Charge transfer with three strictly correlated electrons on 6 sites of a simple cubic lattice

A finite lattice model has three electrons, at most one per site. The sites are A (0,1,0), B (1,1,0), C (0,0,1), D (0,1,1), E (1,1,1), F (1,1,2). The softened Coulomb pair energy 300/√(r² + 4) is rounded to w = 134, 122, 113, 106, 100 at squared distances r² = 1, 2, 3, 4, 5. For 0 ≤ x ≤ 0.9 the mean occupations are ρ = A 0.1 + x, B 0.2, C 0.8, D 0.5, E 0.4, F 1 − x. A plan is a mixture of configurations (lists of occupied sites) with these means, and V(x) is the least mean repulsion of any plan.

The pair energies are
    B   C   D   E   F
A 134 122 134 122 100
B     113 122 134 106
C         134 122 113
D             134 122
E                 134

Lower bounds. For a potential u on the sites, let c be the least of repulsion minus summed u over the 20 configurations. Averaging over a plan gives V(x) ≥ c + Σ u_i ρ_i(x), a line of slope u_A − u_F. Each u below is optimal at the stated x, and a configuration that attains c is in brackets.
1. At x = 0, u = (6, 0, 19, 40, 40, 19) has c = 335 − 44 = 291 (ACF) and Σuρ = 70.8 − 13x, so V ≥ 361.8 − 13x.
2. At x = 0.9, u = (55, 34, 34, 55, 31, 0) has c = 369 − 123 = 246 (ABC) and Σuρ = 79.4 + 55x, so V ≥ 325.4 + 55x.
3. Lines 1 and 2 cross at x ≈ 0.54, where u = (16, 10, 19, 40, 31, 0) has c = 366 − 66 = 300 (ACE) and Σuρ = 51.2 + 16x, so V ≥ 351.2 + 16x.
4. Lines 1 and 3 cross at x ≈ 0.37, where u = (4, 1, 10, 28, 31, 0) has c = 366 − 45 = 321 (ACE) and Σuρ = 35 + 4x, so V ≥ 356 + 4x.
5. Lines 2 and 3 cross at x ≈ 0.66, where u = (31, 10, 34, 55, 31, 0) has c = 390 − 120 = 270 (ACD) and Σuρ = 72.2 + 31x, so V ≥ 342.2 + 31x.
6. Lines 1 and 4 cross at x ≈ 0.34, where u = (3, 0, 16, 34, 37, 13) has c = 335 − 32 = 303 (ACF) and Σuρ = 57.9 − 10x, so V ≥ 360.9 − 10x.

Upper bounds. At both ends, and wherever the highest line changes, a plan attains it:
x = 0: 0.4 CEF + 0.3 CDF + 0.2 BDF + 0.1 ACF costs 0.4·369 + 0.3·369 + 0.2·350 + 0.1·335 = 361.8.
Lines 1 and 6, x = 0.9/3 = 0.3: 0.4 ACF + 0.3 CDE + 0.2 BDF + 0.1 CEF costs 0.4·335 + 0.3·390 + 0.2·350 + 0.1·369 = 357.9.
Lines 6 and 4, x = 4.9/14 = 0.35: 0.4 ACF + 0.35 CDE + 0.15 BDF + 0.05 AEF + 0.05 BCF costs 0.4·335 + 0.35·390 + 0.15·350 + 0.05·356 + 0.05·332 = 357.4.
Lines 4 and 3, x = 4.8/12 = 0.4: 0.4 ACF + 0.3 CDE + 0.2 BDF + 0.1 ACE costs 0.4·335 + 0.3·390 + 0.2·350 + 0.1·366 = 357.6.
Lines 3 and 5, x = 9/15 = 0.6: 0.3 ACE + 0.2 ACF + 0.2 ADF + 0.2 BCD + 0.1 CDE costs 0.3·366 + 0.2·335 + 0.2·356 + 0.2·369 + 0.1·390 = 360.8.
Lines 5 and 2, x = 16.8/24 = 0.7: 0.4 ACE + 0.2 ADF + 0.2 BCD + 0.1 ACD + 0.1 ACF costs 0.4·366 + 0.2·356 + 0.2·369 + 0.1·390 + 0.1·335 = 363.9.
x = 0.9: 0.4 ACE + 0.3 ACD + 0.2 ABD + 0.1 ACF costs 0.4·366 + 0.3·390 + 0.2·390 + 0.1·335 = 374.9.
Mixing neighbouring plans attains it in between, so V is exact throughout. Its greatest sag below its end-to-end chord is 10.02, and relative to that the largest gap was 49% with 2 lines, 9.2% with 3 or 4 and 1.2% with 5.

At a kink two potentials are optimal, so their difference stops a combination of counts n from fluctuating:
x | slope | in every optimal plan
0.3 | −13 → −10 | n(B) − n(DF) = −1
0.35 | −10 → 4 | n(AB) − n(F) = 0
0.4 | 4 → 16 | 4n(AD) + 3n(BC) = 7
0.6 | 16 → 31 | n(ACD) = 2
0.7 | 31 → 55 | n(AB) = 1
For any bias b between 31 and 55, V(x) − bx is least at x = 0.7.